A moment hierarchy for spins 1 on an 11-site fragment of the body-centred cubic lattice

All 11 sites have spin s = 1. H = Σ J Sᵢ·Sⱼ over 19 bonds:
J = 1 on 1–2, 1–3, 1–4, 1–5, 2–6, 2–7, 2–8, 3–6, 3–8, 4–7, 4–8, 5–8, 6–9, 6–10, 7–9, 7–11, 8–9, 8–10, 8–11
It has 177,147 states and 6 site symmetries. Enclose its ground-state energy E₀.

Bounds are rounded outwards (lower ones down, upper ones up). Gaps and percentages come from the printed bounds.

Luttinger–Tisza. As a matrix, J + diag(μ) ⪰ 0 for μ = 4 on {1,2,6,7}, 3 on {3,4,9}, 2 on {5,10,11} and 7 on {8}. Then H + ½Σ μSᵢ² is a sum of squares, and E₀ ≥ −½Σ μ s(s+1) = −½(4×4×2 + 3×3×2 + 3×2×2 + 7×2) ≥ −38.000. With s² instead, unentangled states have ⟨H⟩ ≥ −19.000.

Or split H into solvable pieces and their symmetry images, and add up the minima. S(A) sums the spins on the sites A:
  S₈·S(2,3,4,5,9,10,11) ≥ −1×(7 + 1) = −8
  S₁·S(2,3,4,5) ≥ −1×(4 + 1) = −5; likewise S₆·S(2,3,9,10) and S₇·S(2,4,9,11)
So E₀ ≥ −8 − 3×5 = −23. Luttinger–Tisza's optimum would make S₈·S(2,3,4,5,9,10,11) ≈ −14.0, below its minimum.

From above, couple spins of sizes a and b to c (a ⊗ b → c), step by step. In a coupled state Sᵢ acts as gᵢS(A) (projection theorem), with g = 1 at first. Joining A to B adds the energy K times the product S(A)·S(B), where K = Σ J gᵢgⱼ over the bonds between them:
  Align S(2,4,9,11) to 4: g = 1/4.
  Align S(3,5) to 2: g = 1/2.
  Align S(6,8) to 2: g = 1/2.
  S(2,4,9,11) with S₇, 4 ⊗ 1 → 3: product (12 − 20 − 2)/2 = −5, K = 4×1×(1/4) = 1, energy −5; g scales by (20 − 5)/12 = 5/4 and −1/4.
  S(2,4,7,9,11) with S(3,5), 3 ⊗ 2 → 5: product (30 − 12 − 6)/2 = 6, K = 0, energy 0; g scales by (12 + 6)/30 = 3/5 and 2/5.
  S₁ with S(2,3,4,5,7,9,11), 1 ⊗ 5 → 4: product (20 − 2 − 30)/2 = −6, K = 2×1×(3/16) + 2×1×(1/5) = 0.775, energy −4.65; g scales by (2 − 6)/20 = −1/5 and 6/5.
  S(1…5,7,9,11) with S₁₀, 4 ⊗ 1 → 5: product (30 − 20 − 2)/2 = 4, K = 0, energy 0; g scales by (20 + 4)/30 = 4/5 and 1/5.
  S(1…5,7,9,10,11) with S(6,8), 5 ⊗ 2 → 3: product (12 − 30 − 6)/2 = −12, K = 6×1×(9/50)×(1/2) + 3×1×(24/125)×(1/2) + 2×1×(1/5)×(1/2) = 1.028, energy −12.336.
So E₀ ≤ −5 − 4.65 − 12.336 = −21.986, with S = 3.

Matrix-product states of spin 3 keeping 10, 30 and 100 multiplets (0.7 s) certify E₀ ≤ −22.512, −22.5497 and −22.5500. From below, minimize ⟨H⟩ over moments that obey ⟨O†O⟩ ≥ 0 for O in a growing span of operators, and two commutator conditions that any ground state meets. Quadratics are Sᵢ·Sⱼ, Sᵢ×Sⱼ and the symmetric traceless tensors SᵢᵃSⱼᵇ (also with i = j). Gaps are relative to the best trial energy, −22.5500:
  the identity and the 11 spins, which is Luttinger–Tisza with the best μ (16 moments, <0.1 s): E₀ ≥ −38.000, gap 69%
  + quadratics on the 19 bonds (138 moments, <0.1 s): E₀ ≥ −23.566, gap 4.5%
  + quadratics on 46 pairs within distance 2 (323 moments, 0.3 s): E₀ ≥ −22.637, gap 0.39%
  + quadratics on all 55 pairs (329 moments, 0.3 s): E₀ ≥ −22.589, gap 0.17%
  + ⟨[H, Sᵢ·Sⱼ×Sₖ]⟩ = 0 (329 moments, 0.2 s): E₀ ≥ −22.586, gap 0.16%
  + ⟨[O†, [H, O]]⟩ ≥ 0 (329 moments, 0.8 s): E₀ ≥ −22.579, gap 0.13%
  + Sᵢ(Sⱼ·Sₖ) and Sᵢ·Sⱼ×Sₖ on connected sites (2127 moments, 5 s): E₀ ≥ −22.5519, gap 0.0084%
So −2.05018 ≤ E₀/11 ≤ −2.05000. Entanglement gains at least −19 + 22.55 = 3.55, and the enclosure's width, 0.0019, is 0.054% of that.

The quadratics gain 15.411 in reaching −22.589. That bound falls to −23.614 (7% of the gain lost) without Sᵢ·Sⱼ, falls to −27.972 (35% of the gain lost) without Sᵢ×Sⱼ and barely changes without the tensors.

Uncertified mean ⟨Sᵢ·Sⱼ⟩ in the last relaxation (trial state in brackets), for 25 of the 55 pairs:
  distance 1: −1.175 (−1.174) on 3 pairs like 1–2, −1.220 (−1.220) on 6 pairs like 1–3, −1.281 (−1.281) on 3 pairs like 1–5, −1.111 (−1.111) on 2–8, −1.121 (−1.121) on 3 pairs like 3–8, −1.130 (−1.130) on 3 pairs like 5–8
  distance 2: 0.892 (0.892) on 3 pairs like 1–6
  distance 3: −0.901 (−0.901) on 3 pairs like 1–9
The pieces' gap of 2.0% arises as the trial state's unrounded correlations give S₈·S(2,3,4,5,9,10,11) ≈ −7.86 against −8 and S₁·S(2,3,4,5) ≈ −4.90 against −5.

With ⟨H⟩ at most the trial energy, quadratics and commutators certify that in any ground state ⟨Sᵢ·Sⱼ⟩ on 2–8 is in [−1.137, −1.077], below the unentangled limit −1. Likewise 11.8 ≤ S(S+1) ≤ 12.2, so the total spin is 3. As no loop is frustrated, Lieb–Mattis agrees.